Ground-state bootstrap of a soft mode with two components

On the whole of ℝ², with ħ = 1, H = ½(p_x² + p_y²) + V and
  V = −0.5(x² + y²) + (x² + y²)² − 3xy.
Bound the ground energy E₀ on both sides.

Bounds, including derived ones, are rounded outwards (lower ones down, upper ones up). Widths, growth factors and percentages come from the printed numbers, and keep two significant digits.

Expanded, V = x⁴ + 2x²y² + y⁴ − 0.5x² − 3xy − 0.5y². The ground state is invariant under (x, y) → (−x, −y) and (x, y) → (y, x). The partial derivatives of V are
  V_x = 4x³ + 4xy² − x − 3y
  V_y = 4x²y + 4y³ − 3x − y
Stationarity, ⟨[H, O]⟩ = 0, gives
  O = xp_x: ⟨p_x²⟩ = 4⟨x⁴⟩ + 4⟨x²y²⟩ − ⟨x²⟩ − 3⟨xy⟩
So E₀ = ⟨ε⟩, with ε = 3x⁴ + 6x²y² + 3y⁴ − x² − 6xy − y².

Every state has ⟨O†O⟩ ≥ 0, and the ground state also has ⟨O†[H, O]⟩ ≥ 0, as O cannot lower its energy. For O = ∂_x + W, with a polynomial W, these are ⟨P⟩ ≥ 0 and ⟨N⟩ ≥ 0, where
  P = xV_x + W² − W_x, N = ½V_xx − 2WV_x + 0.5|∇W|², and likewise in the other variables.

From below:
  O = ∂_x + 1.5x − y: P₁ = 4x⁴ + 4x²y² + 1.25x² − 6xy + y² − 1.5
  O = ∂_y − x + 1.5y: P₂ = 4x²y² + 4y⁴ + x² − 6xy + 1.25y² − 1.5
  ε − 0.5P₁ − 0.5P₂ = x⁴ + 2x²y² + y⁴ − 2.125x² − 2.125y² + 1.5
This equals 0.34 + vᵀGv, where the positive pivots of G's Gaussian elimination show that it is a sum of squares:
  v = (x² + y², 1), G = [1, −1.0625; −1.0625, 1.16], pivots ≈ 1.0, 0.031
Hence E₀ ≥ 0.34.

From above:
  O = ∂_x + 2.6x − 0.3y: N₃ = −20.8x⁴ + 2.4x³y − 20.8x²y² + 2.4xy³ + 11.2x² + 15xy + 0.2y² + 2.925
  O = ∂_y − 0.3x + 2.6y: N₄ = 2.4x³y − 20.8x²y² + 2.4xy³ − 20.8y⁴ + 0.2x² + 15xy + 11.2y² + 2.925
  −ε − 0.18N₃ − 0.18N₄ = 0.744x⁴ − 0.864x³y + 1.488x²y² − 0.864xy³ + 0.744y⁴ − 1.052x² + 0.6xy − 1.052y² − 1.053
This equals −1.53 + vᵀGv:
  v = (y², xy, x², 1), G = [0.744, −0.432, 0.55, −0.526; −0.432, 0.388, −0.432, 0.3; 0.55, −0.432, 0.744, −0.526; −0.526, 0.3, −0.526, 0.477], pivots ≈ 0.74, 0.14, 0.24, 0.023
Hence E₀ ≤ 1.53.

Give weight 1 to x and y and weight 2 to each momentum. Both conditions, for all O up to a total weight, and stationarity, for products of two such O, form a semidefinite program in the moments. Its least and greatest ⟨H⟩ bound E₀, and its duals are checked exactly. The width between the bounds is relative to the zero-point energy, E₀ − min V ≈ 2.01.

constraints | free moments | lower | upper | width | seconds
⟨V⟩ with position moments only | 5 | −1.0001 | none | — | 0.02
weight 2, without ⟨O†[H, O]⟩ ≥ 0 | 5 | 0.37 | none | — | 0.03
weight 2 (8 operators) | 5 | 0.37 | 1.47 | 0.55 | 0.05
weight 3 (16 operators) | 10 | 0.992 | 1.21 | 0.11 | 0.07
weight 4 (30 operators) | 16 | 1.01244 | 1.028 | 0.0077 | 0.1
weight 5 (50 operators) | 25 | 1.01261343 | 1.0126237 | 5.1×10⁻⁶ | 0.3
weight 6 (80 operators) | 35 | 1.01261419 | 1.01261424 | 2.5×10⁻⁸ | 1

Trial states give E₀ ≤ 1.22 (Hartree product) and E₀ ≤ 1.01261421 (44 oscillator states a variable). The bootstrap's upper bound passes the first at weight 3.

With constraints left out at weight 5, each bound's distance from the opposite end of the best interval, [1.01261419, 1.01261421], grows by the factor in brackets:

restriction | lower | upper
momenta appear in no product | 0.985 (×35000) | 1.29 (×29000)
no O above weight 2 mixes variables | 0.995 (×23000) | 1.14 (×13000)
⟨O†O⟩ only without momenta | 1.012570 (×57) | 1.0148 (×230)
⟨O†[H, O]⟩ ≥ 0 only to weight 4, stationarity kept | 1.01244 (×220) | 1.028 (×1600)
⟨O†O⟩ only to weight 4 | 1.0126051 (×12) | 1.0142 (×170)

The same constraints bound other means. The further columns are uncertified.

mean of | certified at weight 5 | a loose optimum at weight 2, without ⟨O†[H, O]⟩ ≥ 0 | Hartree product state
x² | [0.34541, 0.34542] | 0.5402 | 0.28
xy | [0.14164, 0.14165] | 0.34 | 0 within 10⁻⁴
x⁴ | [0.30228, 0.30230] | 0.3830 | 0.22
p_x² | [0.93185, 0.93187] | 0.77 | 0.90

The loose optimum has ⟨x⁴⟩/⟨x²⟩² = 1.31, while the true ratio is in [2.533, 2.534]. The variance of x is at least 0.345, so the dipole sum rule makes its polarizability at least 4 × 0.345² ≥ 0.476. A Gaussian with variances 0.27 and 0.27 gives E₀ ≤ 1.240, above the best upper bound by 11% of the zero-point energy.